Raising a lower bound with T1 and T2 operators, a few at a time: two C–N π bonds of the cation C=N[CH+]C with its C1–N bond stretched to 1.90 Å

The cation C₃H₆N⁺ (SMILES C=N[CH+]C, with its heavy atoms numbered from the left), with its C1–N bond stretched from 1.23 to 1.90 Å. Its heavy atoms lie in the xy plane. Bond lengths in Å: N–C3 1.24. We keep 4 electrons in 4 atom-centred combinations of RHF/6-31G* orbitals, and freeze the other 26. They are 1 = p(C1), 2 = p(N), 3 = pz(N), 4 = pz(C3).

Let a_p and b_p remove an up and a down electron from orbital p, and E_pq = a_p†a_q + b_p†b_q. Then H = Σ h_pq E_pq + ½ Σ (pq|rs) (E_pq E_rs − δ_qr E_ps) is defined by these rounded integrals, with h_pq = h_qp and (pq|rs) = (qp|rs) = (rs|pq). Any others are set to zero. That can drop small repulsion integrals, apart from their mean field, which we add to h. With that and the rounding, this H is only a model of the active space. Energies are in millihartree.
h11 = −1330, h22 = −2091, h33 = −2118, h44 = −1443, h12 = −40, h34 = −163
(11|11) = 559, (11|22) = 266, (11|33) = 261, (11|44) = 176, (22|22) = 683, (22|33) = 632, (22|44) = 348, (33|33) = 725, (33|44) = 364, (44|44) = 625
(12|12) = 3, (23|23) = 35, (34|34) = 7
(11|12) = −12, (11|34) = −2, (22|12) = −14, (22|34) = −9, (33|12) = −14, (33|34) = −9, (44|12) = −4, (44|34) = −6

E₀ is the lowest energy of this finite-basis H for N↑ = 2 up and N↓ = 2 down electrons. Write u_p = a_p†a_p and d_p = b_p†b_p for the occupations. ⟨H⟩ is linear in the moments, the expectation values of normal-ordered products, which make up the reduced density matrices (RDMs). As H is real, we can take the state to be real, so that a product and its adjoint have the same moment. We also average every state over exchanging up and down, so that ⟨d1⟩ = ⟨u1⟩ and so on. Minimizing ⟨H⟩ over all values of the moments that meet a chosen set of necessary conditions is a semidefinite program, and gives a lower bound (the variational 2-RDM method, or bootstrap).

The N-representability conditions that we impose are:
- Sum rules: ⟨(N↑ − 2)X⟩ = ⟨(N↓ − 2)X⟩ = 0, where X is 1, a_p†a_q or b_p†b_q.
- The square O†O has ⟨O†O⟩ ≥ 0 for every real combination O of the operators in a chosen basis, so that their moment matrix ⟨A†B⟩ is positive semidefinite. It has a block for each way of changing N↑ and N↓, up to exchanging them: a†a (with b†b and 1), a†b, aa, ba, a†a†, a†b†, a and a†. Complete blocks give the P (pair), Q (hole pair) and G (particle–hole) conditions.

For a cubic operator O, the three-body terms cancel in the anticommutator {O†, O} = O†O + OO†, which we take as its square. So ⟨{O†, O}⟩ ≥ 0 is one more condition on the same moments (Erdahl). Cubic operators in the basis get blocks of their own, with entries ⟨{A†, B}⟩. The blocks are a†aa (with b†ba) and b†aa, which if complete give the T2 condition, and aaa and baa, which give T1.

This H is small enough to diagonalize, so we do that first. To make a trial state, we take the main kets of the exact lowest state, and optimize and round their amplitudes. This trial state, which we don't normalize, gives an upper bound. In its kets, pq creates the singlet pair a_p†b_q† + a_q†b_p†, and pp creates a_p†b_p†.
ψ = 200|12 33⟩ + 180|12 34⟩ + 98|22 34⟩ + 94|22 33⟩ + 70|12 44⟩ + 65|11 33⟩ + 49|22 44⟩ + 43|11 34⟩ + 17|14 23⟩ + 14|11 44⟩
Its energy is U ≈ −5289.251, and its correlation energy, counted from the determinant of its most occupied natural orbitals, is 100. The orbitals hold 0.91, 1.09, 1.33 and 0.67 electrons. By the gap we mean U minus the lower bound, and by a gain or loss a rise or fall of the lower bound. We also use E₀ to judge our progress and decide when to stop.

We start with every linear and quadratic operator in the basis. The bound is then −5291.594.

At each step we look for single operators or small groups that would rule out the current minimizer, and shortlist them, mainly by cheap estimates that use ψ. We try each candidate by solving again, and keep the one that raises the bound most per operator. Those that we show or work through are picked afterwards: the winner, and a sample that favours large gains and violations. Choices are made before rounding, and ties or very near ties are broken arbitrarily. Gains, losses and computed bounds follow from the rounded gaps, so a very small gain or loss shows as zero. Moments, matrix entries, weights and other diagnostics are each rounded from unrounded values, so they can disagree in the last digits, or show as zero when small. Numbers are computed in floating point unless they are called proved. Proved bounds are rounded outwards, and the windows between them come from the printed numbers, as do percentages. By the minimizer we mean the optimal moments, taken near their analytic centre if they aren't unique.

The dual solution is a certificate: it writes ⟨H⟩ as the bound plus nonnegative terms, such as weighted squares. A term's slack is its value in ψ, so the slacks add up to the gap and show where the bound, or ψ, falls short. In a tight certificate, an operator's square can therefore have a large weight only if the operator nearly annihilates ψ. A certificate's split into squares isn't unique, so squares that we quote in different places can come from different splits. If a square averages to −v at the minimizer, forcing it up to zero should raise the bound by about kv²/2, where k is its stiffness. A new operator often gains more than that, since it allows other squares too. One extra solve gives the stiffness of every square: 1/k = gᵀ(∇²Φ)⁻¹g, where g is the gradient of that average with respect to the independent moments, and Φ = −μ Σ log det is the interior-point solver's barrier, summed over the blocks and scalar inequalities, at the central path's point with μ = gap/200.

Step 1. The gap is 2.343. We try 22 candidates, and show 12.
Terms with most slack, taking at most one from each block: the square of a4†a1 + b4†b1 + 0.98 a3†a2 + 0.98 b3†b2 + … with weight 7.8 has 0.7; the square of a2†b3† + a3†b2† + 0.54 a2†b4† + 0.54 a4†b2† + … with weight 15 has 0.20.
(a) The minimizer has ⟨a1†a3†a4a2⟩ = 0.177 (0.167 in ψ; coefficient 0 in ⟨H⟩) and ⟨a2†b3†b2a3⟩ = −0.032 (−0.022 in ψ; coefficient 70 in ⟨H⟩, counting every term with this moment). For A = b4†b1a1, B = a3†a2a1 and C = b3†b2a1,
⟨{A†, A}⟩ = ⟨u4⟩ − ⟨u1u4⟩ + ⟨u1d1⟩ − ⟨u1d4⟩ = 0.076
⟨{A†, B}⟩ = ⟨a1†b3†b2a4⟩ = 0.009, ⟨{B†, B}⟩ = ⟨u3⟩ + ⟨u1u2⟩ − ⟨u1u3⟩ − ⟨u2u3⟩ = 0.001
⟨{A†, C}⟩ = −⟨a1†a3†a4a2⟩ = −0.177, ⟨{B†, C}⟩ = ⟨a2†b3†b2a3⟩ = −0.032, ⟨{C†, C}⟩ = ⟨u3⟩ + ⟨u1d2⟩ − ⟨u1d3⟩ − ⟨u2u3⟩ = 0.390
So O = A + 0.9B + 0.5C has ⟨{O†, O}⟩ = −0.015, against 0.0015 in ψ.
Adding a3†a2a1, b3†b2a1 and b4†b1a1 would give the enlarged matrix the lowest eigenvalue −0.0073, whose eigenvector's square has stiffness 55000, which suggests a gain of 1.5. They gain 0.804, though none of them helps alone.
(b) The minimizer has ⟨a1†a3†a4a2⟩ = 0.177 (0.167 in ψ; coefficient 0 in ⟨H⟩) and ⟨a2†b3†b2a3⟩ = −0.032 (−0.022 in ψ; coefficient 70 in ⟨H⟩). For A = b2†a3a1, B = b3†a4a3 and C = b2†a4a2,
⟨{A†, A}⟩ = ⟨u2⟩ + ⟨u1u3⟩ − ⟨u1d2⟩ − ⟨u2d3⟩ = 0.077
⟨{A†, B}⟩ = ⟨a1†b3†b2a4⟩ = 0.0089, ⟨{B†, B}⟩ = ⟨u3⟩ + ⟨u3u4⟩ − ⟨u3d3⟩ − ⟨u3d4⟩ = 0.001
⟨{A†, C}⟩ = ⟨a1†a3†a4a2⟩ = 0.177, ⟨{B†, C}⟩ = −⟨a2†b3†b2a3⟩ = 0.032, ⟨{C†, C}⟩ = ⟨u2⟩ + ⟨u2u4⟩ − ⟨u2d2⟩ − ⟨u2d4⟩ = 0.390
So O = A + B − 0.5C has ⟨{O†, O}⟩ = −0.016, against 0.0012 in ψ.
Adding b2†a3a1, b2†a4a2 and b3†a4a3 would give eigenvalue −0.0070 and stiffness 57000, so we expect 1.4. They gain 0.759, though none of them helps alone.
(c) The minimizer has ⟨a2†b3†b2a3⟩ = −0.032 (−0.022 in ψ; coefficient 70 in ⟨H⟩). For A = b2†a2a1 and B = b3†a3a1,
⟨{A†, A}⟩ = ⟨u2⟩ + ⟨u1u2⟩ − ⟨u1d2⟩ − ⟨u2d2⟩ = 0.0006
⟨{A†, B}⟩ = −⟨a2†b3†b2a3⟩ = 0.032, ⟨{B†, B}⟩ = ⟨u3⟩ + ⟨u1u3⟩ − ⟨u1d3⟩ − ⟨u3d3⟩ = 0.26
So O = A − 0.1B has ⟨{O†, O}⟩ = −0.0032, against 0.00047 in ψ.
Adding b2†a2a1 and b3†a3a1 would give eigenvalue −0.0032 and stiffness 160000, so we expect 0.82. They gain 0.677, though neither helps alone.
Gains from other candidates: b1†a4a3 → 0.123; b2†a2a1, b3†a3a1 and b3†a4a2 → 0.854; b2†a2a1, b3†a3a1 and b4†a4a1 → 0.867; b1a2a1 → 0.123; b3a2a1, b2a3a1 and b2a4a2 → 0.759; b3a3a1, b3a4a2 and b2a4a3 → 0.854; b4a3a2 and b3a4a2 → 0.255; b4a3a2, b3a4a2 and b2a4a3 → 0.867; b3a4a2 and b2a4a3 → 0.677.
We keep b2†a2a1 and b3†a3a1. To see why b2†a2a1 and b3†a3a1 go together, note that b2†a2a1|14 23⟩ = b3†a3a1|12 34⟩. These kets have amplitudes 17 and 180 in ψ, so they cancel in b2†a2a1 − 0.094 b3†a3a1. Its square averages to 0.00043 in ψ, against 0.0023 for b2†a2a1 alone. The new certificate has b3†a3a1 in the square of b2†a2a1 − 0.1 b3†a3a1, with weight 321, and its cross terms with b3†a3a1 supply 63 of the coefficient 70 of ⟨a2†b3†b2a3⟩ in ⟨H⟩.

Step 2. The gap is 1.666. We try 22 candidates, and show 9.
Slack in each block or other part of the certificate, leaving out any that rounds to zero: a†a 1.09, aa 0.01, ba 0.14, a†a† 0.01, a†b† 0.27, b†aa 0.15.
Terms with most slack: the square of u2 + d2 + 0.91 u3 − 1.85 + … with weight 152 has 0.56; the square of a2†b2† + 0.29 a3†b3† − 0.19 a1†b1† + 0.08 a1†b2† + … with weight 137 has 0.17.
(a) The minimizer has ⟨u1d3⟩ = 0.325 (0.319 in ψ) and ⟨a3†b4†b3a4⟩ = 0.2861 (0.2841 in ψ; coefficient 14 in ⟨H⟩). For A = b3†a3a1 and B = b4†a4a1,
⟨{A†, A}⟩ = ⟨u3⟩ + ⟨u1u3⟩ − ⟨u1d3⟩ − ⟨u3d3⟩ = 0.2553
⟨{A†, B}⟩ = −⟨a3†b4†b3a4⟩ = −0.2861, ⟨{B†, B}⟩ = ⟨u4⟩ + ⟨u1u4⟩ − ⟨u1d4⟩ − ⟨u4d4⟩ = 0.3184
So O = A + 0.9B has ⟨{O†, O}⟩ = −0.0018, against 0.00047 in ψ.
Adding b4†a4a1 would give eigenvalue −0.0019 and stiffness 5000, so we expect 0.009. It gains 0.190.
(b) The minimizer has ⟨u2d3⟩ = 0.339 (0.346 in ψ) and ⟨a3†b4†b3a4⟩ = 0.2861 (0.2841 in ψ; coefficient 14 in ⟨H⟩). For A = b3a4a2, B = b4a3a2 and C = b3a3a1,
⟨{A†, A}⟩ = 1 − ⟨u2⟩ − ⟨u3⟩ − ⟨u4⟩ + ⟨u2u4⟩ + ⟨u2d3⟩ + ⟨u3d4⟩ = 0.2553
⟨{A†, B}⟩ = ⟨a3†b4†b3a4⟩ = 0.2861, ⟨{B†, B}⟩ = 1 − ⟨u2⟩ − ⟨u3⟩ − ⟨u4⟩ + ⟨u2u3⟩ + ⟨u2d4⟩ + ⟨u3d4⟩ = 0.3184
⟨{A†, C}⟩ = ⟨a1†a3†a4a2⟩ = 0.178, ⟨{B†, C}⟩ = ⟨a1†b3†b4a2⟩ = 0.185, ⟨{C†, C}⟩ = 1 − ⟨u1⟩ − 2⟨u3⟩ + ⟨u1u3⟩ + ⟨u1d3⟩ + ⟨u3d3⟩ = 0.21
So O = A − 0.8B − 0.1C has ⟨{O†, O}⟩ = −0.0026, against 0.0014 in ψ.
Adding b3a3a1, b4a3a2 and b3a4a2 would give eigenvalue −0.0018 and stiffness 180000, so we expect 0.29. They gain 0.301, though none of them helps alone.
(c) The minimizer has ⟨u1d3⟩ = 0.325 (0.319 in ψ) and ⟨a3†b4†b3a4⟩ = 0.2861 (0.2841 in ψ; coefficient 14 in ⟨H⟩). For A = b3†a3a1, B = b4†a4a1 and C = b3†a4a2,
⟨{A†, A}⟩ = ⟨u3⟩ + ⟨u1u3⟩ − ⟨u1d3⟩ − ⟨u3d3⟩ = 0.2553
⟨{A†, B}⟩ = −⟨a3†b4†b3a4⟩ = −0.2861, ⟨{B†, B}⟩ = ⟨u4⟩ + ⟨u1u4⟩ − ⟨u1d4⟩ − ⟨u4d4⟩ = 0.3184
⟨{A†, C}⟩ = ⟨a1†a3†a4a2⟩ = 0.178, ⟨{B†, C}⟩ = −⟨a1†b3†b4a2⟩ = −0.185, ⟨{C†, C}⟩ = ⟨u3⟩ + ⟨u2u4⟩ − ⟨u2d3⟩ − ⟨u3d4⟩ = 0.21
So O = A + 0.8B − 0.1C has ⟨{O†, O}⟩ = −0.0026, against 0.0014 in ψ.
Adding b3†a4a2 and b4†a4a1 would give eigenvalue −0.0032 and stiffness 5200, so we expect 0.027. They gain 0.471, and separately they gain 0.177 and 0.190.
Gains from other candidates: b1†a4a3 → 0.168; b2†a4a3 → 0.037; b3†a4a2 → 0.177; b1a2a1 → 0.047; b1a2a1 and b3a3a2 → 0.142; b4a3a2 and b3a4a2 → 0.188.
We keep b3†a4a2 and b4†a4a1. Note that (b3†a3a1)†|12 34⟩ = −(b4†a4a1)†|12 34⟩ and (b3†a3a1)†|14 23⟩ = (b4†a4a1)†|12 34⟩. In ψ, |12 34⟩ and |14 23⟩ have amplitudes 180 and 17, so they cancel in the adjoint of b3†a3a1 + 0.91 b4†a4a1. Its square averages to 0.0004 in ψ, against 0.26 for b3†a3a1 alone. The new certificate has b4†a4a1 in the square of b3†a3a1 + 0.88 b4†a4a1 − 0.07 b3†a4a2 + …, with weight 148.

Step 3. The gap is 1.195. We try 22 candidates, and show 6.
Slack by part: a†a 0.88, a†b 0.01, ba 0.07, a†a† 0.01, a†b† 0.22, b†aa 0.01.
Terms with most slack: the square of u2 + d2 + 0.79 u3 − 1.75 + … with weight 171 has 0.55; the square of a2†b2† + 0.48 a3†b3† + 0.11 a1†b2† + 0.11 a2†b1† + … with weight 124 has 0.12.
The minimizer has ⟨u3d3⟩ = 0.3746 (0.3769 in ψ). For A = b3a4a3,
⟨{A†, A}⟩ = 1 − 2⟨u3⟩ − ⟨u4⟩ + ⟨u3u4⟩ + ⟨u3d3⟩ + ⟨u3d4⟩ = −0.00017
So O = A has ⟨{O†, O}⟩ = −0.00017, against 0 in ψ.
Adding b3a4a3 would give eigenvalue −0.00017 and stiffness 990000, so we expect 0.014. It gains 0.016.
Other candidates:
add | lowest eigenvector of the enlarged matrix | eigenvalue −v | eigenvector's square in ψ | k | kv²/2 | gain
b1†a2a1, b3†a3a2, b4†a3a2 | 0.6 b3†a4a2 + 0.5 b1†a2a1 + 0.5 b4†a3a2 + 0.3 b3†a3a2 + … | −0.0037 | 0.00023 | 6200 | 0.042 | 0.201
b1†a4a3 | b1†a4a3 − 0.08 b3†a3a1 + 0.07 b3†a4a2 + 0.06 b2†a2a1 + … | −0.00060 | 0.00043 | 210000 | 0.038 | 0.097
b1†a4a3, b3†a3a2, b4†a3a2 | 0.6 b1†a4a3 + 0.5 b3†a4a2 + 0.5 b4†a3a2 + 0.3 b3†a3a2 + … | −0.0039 | 0.00031 | 12000 | 0.091 | 0.289
b1a3a1, b3a4a3 | b3a4a3 − 0.05 b1a3a1 | −0.00038 | 0.00019 | 620000 | 0.045 | 0.058
b2a4a2, b3a4a3 | b3a4a3 + 0.05 b2a4a2 | −0.00035 | 0.00017 | 930000 | 0.057 | 0.066
We keep b1†a4a3, which takes two electrons from pz(N) and pz(C3) and puts one into p(C1).

Step 4. The gap is 1.098. We try 22 candidates, and show 10.
(a) For A = b2a2a1 and B = b4a4a2,
⟨{A†, A}⟩ = 1 − ⟨u1⟩ − 2⟨u2⟩ + ⟨u1u2⟩ + ⟨u1d2⟩ + ⟨u2d2⟩ = 0.00001
⟨{A†, B}⟩ = −⟨a1†b2†b4a4⟩ = 0.0049, ⟨{B†, B}⟩ = 1 − ⟨u2⟩ − 2⟨u4⟩ + ⟨u2u4⟩ + ⟨u2d4⟩ + ⟨u4d4⟩ = 0.21
So O = A − 0.02B has ⟨{O†, O}⟩ = −0.00010, against 0.000083 in ψ.
Adding b2a2a1 and b4a4a2 would give eigenvalue −0.00011 and stiffness 710000, so we expect 0.004. They gain 0.005, though neither helps alone.
(b) The minimizer has ⟨a1†b4†b3a2⟩ = 0.124 (0.134 in ψ; coefficient 0 in ⟨H⟩) and ⟨u1u4⟩ = 0.1570 (0.1594 in ψ). For A = b4†a3a1, B = b3†a4a1, C = b4†a4a1 and D = b4†a4a2,
⟨{A†, A}⟩ = ⟨u4⟩ + ⟨u1u3⟩ − ⟨u1d4⟩ − ⟨u3d4⟩ = 0.2123
⟨{A†, B}⟩ = −⟨a3†b3†b4a4⟩ = −0.1335, ⟨{B†, B}⟩ = ⟨u3⟩ + ⟨u1u4⟩ − ⟨u1d3⟩ − ⟨u3d4⟩ = 0.2122
⟨{A†, C}⟩ = ⟨u1a3†a4⟩ − ⟨d4a3†a4⟩ = 0.0882, ⟨{B†, C}⟩ = ⟨a3†a4⟩ − ⟨d1a3†a4⟩ − ⟨d4a3†a4⟩ = 0.1300, ⟨{C†, C}⟩ = ⟨u4⟩ + ⟨u1u4⟩ − ⟨u1d4⟩ − ⟨u4d4⟩ = 0.3110
⟨{A†, D}⟩ = ⟨a1†a3†a4a2⟩ = 0.1725, ⟨{B†, D}⟩ = −⟨a1†b4†b3a2⟩ = −0.1239, ⟨{C†, D}⟩ = ⟨u4a1†a2⟩ − ⟨d4a1†a2⟩ = 0.005, ⟨{D†, D}⟩ = ⟨u4⟩ + ⟨u2u4⟩ − ⟨u2d4⟩ − ⟨u4d4⟩ = 0.262
So O = A + 0.9B − 0.65C − 0.2D has ⟨{O†, O}⟩ = −0.0041, against 0.00036 in ψ.
Adding b3†a4a1, b4†a3a1 and b4†a4a2 would give eigenvalue −0.0036 and stiffness 6800, so we expect 0.044. They gain 0.324, and separately they gain 0.018, 0.015 and 0.005.
(c) The minimizer has ⟨u2d4⟩ = 0.2042 (0.2009 in ψ). For A = b2†a4a3 and B = b2†a2a1,
⟨{A†, A}⟩ = ⟨u2⟩ − ⟨u2d3⟩ − ⟨u2d4⟩ + ⟨u3u4⟩ = 0.00001
⟨{A†, B}⟩ = ⟨a1†a2†a4a3⟩ = 0.00110, ⟨{B†, B}⟩ = ⟨u2⟩ + ⟨u1u2⟩ − ⟨u1d2⟩ − ⟨u2d2⟩ = 0.0022
So O = A − 0.4B has ⟨{O†, O}⟩ = −0.00052, against 0.00037 in ψ.
Adding b2†a4a3 would give eigenvalue −0.00078 and stiffness 17000, so we expect 0.005. It gains 0.015.
Gains from other candidates: b1†a2a1 → 0.005; b1†a2a1, b3†a3a2 and b4†a3a2 → 0.221; b3†a4a1 and b4†a3a1 → 0.062; b3†a3a2 and b4†a3a2 → 0.192; b4†a3a2 → 0.051; b4†a3a2 and b4†a4a2 → 0.138; b2a3a1, b1a3a2 and b2a4a2 → 0.015.
We keep b3†a4a1, b4†a3a1 and b4†a4a2.

Step 5. The gap is 0.774. We try 22 candidates, and show 6.
add | eigenvector | −v | in ψ | k | kv²/2 | gain
b1†a2a1 | 0.6 b1†a2a1 − 0.4 b4†a3a1 + 0.4 b4†a4a1 − 0.4 b3†a4a1 + … | −0.00033 | 0.000016 | 29000 | 0.002 | 0.023
b1†a4a1, b1†a3a2, b1†a4a2, b2†a4a1, b2†a3a2 | 0.7 b1†a4a2 + 0.5 b2†a4a1 + 0.2 b1†a3a2 − 0.2 b1†a4a1 + … | −0.0018 | 0.00029 | 120000 | 0.19 | 0.178
b2†a4a3 | 0.7 b2†a4a3 + 0.5 b3†a3a1 + 0.4 b4†a4a1 − 0.2 b2†a2a1 + … | −0.00060 | 0.000080 | 23000 | 0.004 | 0.004
b4†a3a2 | 0.5 b2†a2a1 + 0.5 b3†a4a2 + 0.5 b1†a4a3 + 0.4 b4†a3a2 + … | −0.00057 | 0.000088 | 59000 | 0.010 | 0.033
b1a3a1, b1a4a1, b2a4a1, b1a3a2, b2a3a2 | 0.7 b1a3a1 − 0.5 b2a3a2 − 0.2 b1a4a1 + 0.2 b1a3a2 + … | −0.0018 | 0.00029 | 120000 | 0.19 | 0.178
b1a3a1, b2a4a1, b4a4a3 | b4a4a3 + 0.08 b1a3a1 − 0.04 b2a4a1 | −0.00022 | 0.000090 | 420000 | 0.010 | 0.007
We keep b1†a4a1, b1†a3a2, b1†a4a2, b2†a4a1 and b2†a3a2.

Step 6. The gap is 0.596. We try 22 candidates, and show 10.
Slack by part: a†a 0.29, a†b 0.01, ba 0.03, a†b† 0.18, b†aa 0.09.
(a) The minimizer has ⟨u3a1†a2⟩ = 0.2260 (0.2249 in ψ; coefficient −56 in ⟨H⟩) and ⟨u2d4⟩ = 0.2025 (0.2009 in ψ). For A = b4†a4a2, B = b3†a3a1, C = b3†a3a2 and D = b4†a4a1,
⟨{A†, A}⟩ = ⟨u4⟩ + ⟨u2u4⟩ − ⟨u2d4⟩ − ⟨u4d4⟩ = 0.26229
⟨{A†, B}⟩ = 0, ⟨{B†, B}⟩ = ⟨u3⟩ + ⟨u1u3⟩ − ⟨u1d3⟩ − ⟨u3d3⟩ = 0.26268
⟨{A†, C}⟩ = −⟨a3†b4†b3a4⟩ = −0.28507, ⟨{B†, C}⟩ = ⟨u3a1†a2⟩ − ⟨d3a1†a2⟩ = −0.00263, ⟨{C†, C}⟩ = ⟨u3⟩ + ⟨u2u3⟩ − ⟨u2d3⟩ − ⟨u3d3⟩ = 0.31022
⟨{A†, D}⟩ = ⟨u4a1†a2⟩ − ⟨d4a1†a2⟩ = 0.00365, ⟨{B†, D}⟩ = −⟨a3†b4†b3a4⟩ = −0.28507, ⟨{C†, D}⟩ = 0, ⟨{D†, D}⟩ = ⟨u4⟩ + ⟨u1u4⟩ − ⟨u1d4⟩ − ⟨u4d4⟩ = 0.30990
So O = A − 0.9B + 0.9C − 0.86D has ⟨{O†, O}⟩ = −0.00089, against 0.00070 in ψ.
Adding b3†a3a2 would give eigenvalue −0.0010 and stiffness 140000, so we expect 0.070. It gains 0.112.
(b) The minimizer has ⟨d2a1†a2⟩ = 0.2274 (0.2262 in ψ; coefficient −56 in ⟨H⟩) and ⟨d1a1†a2⟩ = 0.1172 (0.1164 in ψ; coefficient −48 in ⟨H⟩). For A = b1†a2a1, B = b2†a2a1 and C = b4†a4a2,
⟨{A†, A}⟩ = ⟨u1⟩ + ⟨u1u2⟩ − ⟨u1d1⟩ − ⟨u1d2⟩ = 0.00213
⟨{A†, B}⟩ = ⟨a1†a2⟩ − ⟨d1a1†a2⟩ − ⟨d2a1†a2⟩ = −0.00102, ⟨{B†, B}⟩ = ⟨u2⟩ + ⟨u1u2⟩ − ⟨u1d2⟩ − ⟨u2d2⟩ = 0.0022
⟨{A†, C}⟩ = ⟨a1†b4†b1a4⟩ = −0.0220, ⟨{B†, C}⟩ = ⟨a1†b4†b2a4⟩ = −0.0039, ⟨{C†, C}⟩ = ⟨u4⟩ + ⟨u2u4⟩ − ⟨u2d4⟩ − ⟨u4d4⟩ = 0.262
So O = A + 0.5B + 0.1C has ⟨{O†, O}⟩ = −0.00051, against 0.00067 in ψ.
Adding b1†a2a1 would give eigenvalue −0.0012 and stiffness 56000, so we expect 0.040. It gains 0.100.
Gains from other candidates: b1†a2a1, b3†a3a2 and b4†a3a2 → 0.146; b2†a4a2 → 0.073; b2†a4a3 → 0.074; b4†a2a1 → 0.003; b4†a3a2 → 0.110; b4†a4a3 → 0.017; b3a4a3 → 0.027; b3a4a3 and b4a4a3 → 0.034.
We keep b3†a3a2, which takes two electrons from p(N) and pz(N) and puts one into pz(N). Note that b4†a4a2|12 34⟩ = −b3†a3a2|12 34⟩ and b4†a4a2|14 23⟩ = b3†a3a2|12 34⟩. In ψ, |12 34⟩ and |14 23⟩ have amplitudes 180 and 17, so they cancel in b4†a4a2 + 0.91 b3†a3a2. Its square averages to 0.0004 in ψ, against 0.26 for b4†a4a2 alone. The new certificate has b3†a3a2 in the square of b4†a4a2 + 0.83 b3†a3a2 − 0.72 b3†a3a1 − 0.49 b4†a3a1 + …, with weight 77.

Step 7. The gap is 0.484. We try 23 candidates, and show 8.
(a) The minimizer has ⟨a1†b1†b4a3⟩ = −0.0015 (0.0000 in ψ; coefficient 0 in ⟨H⟩). For A = b3†a2a1, B = b1†a4a2 and C = b2†a4a1,
⟨{A†, A}⟩ = ⟨u3⟩ + ⟨u1u2⟩ − ⟨u1d3⟩ − ⟨u2d3⟩ = −0.00008
⟨{A†, B}⟩ = ⟨a1†b1†b4a3⟩ = −0.0015, ⟨{B†, B}⟩ = ⟨u1⟩ − ⟨u1d2⟩ − ⟨u1d4⟩ + ⟨u2u4⟩ = 0.077
⟨{A†, C}⟩ = −⟨a2†b2†b4a3⟩ = −0.0004, ⟨{B†, C}⟩ = −⟨a1†b1†b2a2⟩ = −0.062, ⟨{C†, C}⟩ = ⟨u2⟩ + ⟨u1u4⟩ − ⟨u1d2⟩ − ⟨u2d4⟩ = 0.082
So O = A + 0.06B + 0.05C has ⟨{O†, O}⟩ = −0.00019, against 0.00010 in ψ.
Adding b3†a2a1 would give eigenvalue −0.00028 and stiffness 320000, so we expect 0.013. It gains 0.020.
(b) The minimizer has ⟨u2d4⟩ = 0.2018 (0.2009 in ψ). For A = b2†a4a3 and B = b1†a4a3,
⟨{A†, A}⟩ = ⟨u2⟩ − ⟨u2d3⟩ − ⟨u2d4⟩ + ⟨u3u4⟩ = −0.00007
⟨{A†, B}⟩ = ⟨a1†a2⟩ − ⟨d3a1†a2⟩ − ⟨d4a1†a2⟩ = 0.00026, ⟨{B†, B}⟩ = ⟨u1⟩ − ⟨u1d3⟩ − ⟨u1d4⟩ + ⟨u3u4⟩ = 0.0001
So O = A − 0.7B has ⟨{O†, O}⟩ = −0.00039, against 0 in ψ.
Adding b2†a4a3 would give eigenvalue −0.00052 and stiffness 74000, so we expect 0.010. It gains 0.026.
Gains from other candidates: b2†a4a2 → 0.024; b4†a2a1 → 0.005; b4†a3a2 → 0.025; b2a2a1 and b3a3a2 → 0.008; b1a4a1 and b3a4a3 → 0.010; b1a3a2 and b3a4a3 → 0.010.
We keep b2†a4a3, which takes two electrons from pz(N) and pz(C3) and puts one into p(N). The new certificate has b2†a4a3 in the square of b2†a4a3 + 0.51 b4†a4a2 − 0.5 b1†a4a3 + 0.48 b3†a3a2 + …, with weight 109, and its cross terms with b2†a4a3 supply −109 of the coefficient −160 of ⟨a1†a2⟩ in ⟨H⟩.

Step 8. The gap is 0.458. We try 14 candidates, and show 7.
Terms with most slack: the square of u3 + d3 + 0.91 u2 − 2.32 + … with weight 188 has 0.19; the square of a2†b3† + a3†b2† + 0.65 a1†b3† + 0.65 a3†b1† + … with weight 7.3 has 0.09.
add | eigenvector | −v | in ψ | k | kv²/2 | gain
b1†a2a1 | 0.7 b1†a2a1 + 0.5 b3†a3a1 + 0.5 b4†a4a1 − 0.2 b3†a3a2 + … | −0.000065 | 0.0000023 | 160000 | <0.001 | 0.006
b1†a3a1 | 0.5 b2†a3a2 + 0.5 b1†a4a2 + 0.5 b2†a4a1 + 0.5 b1†a3a1 + … | −0.00015 | 0.000068 | 640000 | 0.007 | 0.024
b2†a4a2 | 0.6 b1†a4a2 + 0.5 b2†a4a2 + 0.4 b2†a4a1 + 0.3 b1†a4a1 + … | −0.00026 | 0.000076 | 180000 | 0.006 | 0.012
b3†a2a1 | 0.6 b3†a2a1 + 0.6 b1†a4a2 + 0.5 b2†a4a1 − 0.2 b1†a4a1 + … | −0.000031 | 0.000093 | 470000 | <0.001 | 0.001
b3†a4a3 | 0.6 b3†a4a3 + 0.6 b1†a4a2 + 0.5 b2†a4a1 − 0.1 b1†a4a1 + … | −0.00040 | 0.00024 | 43000 | 0.003 | 0.003
b4†a2a1 | 0.7 b4†a2a1 + 0.5 b1†a4a2 + 0.4 b2†a4a1 + 0.2 b1†a3a2 + … | −0.000057 | 0.00013 | 340000 | 0.001 | 0.001
b4†a3a2 | 0.7 b2†a4a3 − 0.5 b3†a4a2 − 0.4 b4†a3a2 − 0.2 b3†a3a2 + … | −0.00012 | 0.000002 | 170000 | 0.001 | 0.003
We keep b1†a3a1, which takes two electrons from p(C1) and pz(N) and puts one into p(C1). The new certificate has b1†a3a1 in the square of b1†a4a2 + 0.83 b2†a4a1 + 0.44 b2†a3a2 + 0.3 b1†a3a2 + 0.24 b1†a3a1 + …, with weight 151, and its cross terms with b1†a3a1 supply −22 of the coefficient −48 of ⟨d1a1†a2⟩ in ⟨H⟩.

Step 9. The gap is 0.434. We try 13 candidates, and show 5.
Gains from some candidates: b2†a4a2 → 0.014; b3†a4a3 → 0.003; b4†a3a2 → 0.003; b4†a4a3 → 0.003; b4a3a1, b3a4a1 and b1a4a3 → 0.002.
A larger group can help where its members can't. So when progress is slow, we may also add many of a block's operators at once, and repeatedly drop those that the certificate needs least. Of the groups along the way that are small enough for one step (never over 14) and keep over 15% of the gain that the pruning starts with, we take the one that gains most per operator. Blocks that are hardly violated or lack fewer than four operators are left out. A dash means that the operators added gain too little to be worth pruning, or that pruning left no such group. In block a†aa the pruning starts from only 64 of the missing operators.
block | lowest eigenvalue if complete | missing operators | gain from all | group left by pruning | its gain | per operator
a†aa | −0.0019 | 88 | 0.277 | u1a3, a2†a3a1, u2a3, u3a4, u4a3, b1†b3a2, b1†b2a3, b2†b3a1, b2†b3a2, d2a3, d2a4, d3a3, d3a4, b4†b3a3 | 0.077 | 0.0055
b†aa | −0.00064 | 8 | 0.078 | b2†a3a1, b2†a4a2, b4†a3a2, b4†a4a3 | 0.067 | 0.017
baa | −0.00064 | 24 | 0.078 | b3a2a1, b4a2a1, b1a3a1, b2a3a1, b3a3a1, b4a3a1, b1a4a1, b2a4a1, b4a4a1, b2a3a2, b2a4a2, b3a4a2, b2a4a3 | 0.053 | 0.0041
We keep b2†a3a1, b2†a4a2, b4†a3a2 and b4†a4a3.

With 20 operators added, the bound is −5289.618 and the gap is 0.367. We stop here, after trying two more steps and undoing them, because they gain little per operator. The first one's best candidate, b3†a4a3, would gain only 0.004. Adding many operators at once and pruning them gives no better small group.

To judge what completing one block would gain, we can add up kv²/2 over the negative eigenvectors that it would have at the last minimizer:
block | lowest eigenvalue | Σ kv²/2 | gain
a†aa | −0.0014 | 0.23 | 0.211
b†aa | −0.00013 | 0.002 | 0.011
aaa | 0 | 0 | 0.000
baa | −0.00013 | 0.002 | 0.011
Completing every cubic block would leave a gap of 0.156.

To see which of the first 8 choices still matter, we take each out of the final basis in turn:
operators | gain when added | loss if removed now
b2†a2a1, b3†a3a1 | 0.677 | 0.280
b3†a4a2, b4†a4a1 | 0.471 | 0.084
b1†a4a3 | 0.097 | 0.044
b3†a4a1, b4†a3a1, b4†a4a2 | 0.324 | 0.095
b1†a4a1, b1†a3a2, b1†a4a2, b2†a4a1, b2†a3a2 | 0.178 | 0.349
b3†a3a2 | 0.112 | 0.003
b2†a4a3 | 0.026 | 0.004
b1†a3a1 | 0.024 | 0.001

A cheaper search takes the candidate with the highest score per operator at each step, without trying the others. Let −v be the lowest eigenvalue that the candidate's block would have at the minimizer, and s the average in ψ of that eigenvector's square. From the same start, each score picks up to 13 operators, and stops sooner if it finds no candidate that fits. These are its picks, and the gap after each:
By the violation v: a3†a2a1, b3†b2a1 and b4†b1a1 → 1.539; b3†b1a1 and b3†b2a2 → 1.247; b4†b2a2 → 1.107; b2†a2a1 and b3†a3a1 → 0.914; b4†b2a1 → 0.830; b1†a4a3 → 0.731; b3†a3a2, b3†a4a2 and b4†a3a2 → 0.533.
By the relative violation v/(v + s): b1†a4a3 → 2.220; b2†a4a3 → 2.217; b4†a2a1 → 2.212; b3†a2a1 → 2.209; b4†a4a1 → 2.183; b2†a2a1 → 1.903; b3†a4a2 → 1.843; b3†a3a1 → 1.083; b3†a4a1 → 1.062; b4†a3a1 → 1.012; b4†a4a2 → 0.762; b3†a3a2 → 0.762; b4†a3a2 → 0.715.
By their product v²/(v + s): a3†a2a1, b3†b2a1 and b4†b1a1 → 1.539; b3†b1a1 and b3†b2a2 → 1.247; b4†b2a2 → 1.107; b2†a2a1, b3†a4a1 and b4†a3a1 → 0.930; b3†a3a2 and b4†a4a1 → 0.885; b3†a3a1 → 0.765; b2†a4a3 → 0.711.
By the estimate kv²/2, capped at gap × v/(v + s): a3†a2a1, b3†b2a1 and b4†b1a1 → 1.539; b3†b1a1 and b3†b2a2 → 1.247; b4†b2a2 → 1.107; b4†b2a1 → 0.990; b2†a2a1 and b3†a3a1 → 0.830; b3†a4a2 → 0.699; b2†b1a3 → 0.640; b3†a3a2 and b4†a3a2 → 0.588.
The search above, which also tried larger groups, left 0.596 after 13 operators.

The sum-of-squares certificate for the conditions that we chose, rounded to rational numbers and verified in exact arithmetic, proves E₀ ≥ −5289.619. These are some of its main squares:
weight | operator | slack
175 | d2 + u2 + 0.99 d3 − 2.5 + … | 0.163
258 | b1†a4a3 + 0.18 b4†a4a1 + 0.16 b3†a3a1 + 0.13 b3†a3a2 + … | 0.018
178 | b2†a2a1 + 0.73 b3†a4a2 + 0.61 b4†a3a2 − 0.46 b4†a4a2 + … | 0.006
133 | b4†a4a3 + 0.88 b1†a4a2 + 0.83 b2†a4a1 + 0.48 b1†a3a2 + … | 0.024
108 | b4†a4a1 + 0.99 b3†a3a1 + 0.28 b2†a4a3 − 0.27 b3†a4a2 + … | 0.001
23 | b1†a4a2 + 0.98 b2†a4a1 + 0.75 b2†a3a2 − 0.74 b1†a4a1 + … | 0.006
Note that b1†a4a2|22 34⟩ = −b2†a3a2|12 33⟩. These kets have amplitudes 98 and 200 in ψ, so they cancel in b1†a4a2 + 0.49 b2†a3a2. Its square averages to 0.0087 in ψ, against 0.073 for b1†a4a2 alone.

With the trial state, we have proved −5289.619 ≤ E₀ ≤ −5289.250, a window of 0.369, or 0.37% of ψ's correlation energy. Our earlier diagonalization gave E₀ ≈ −5289.297, so the lower bound is off by 0.322 and the upper by 0.047.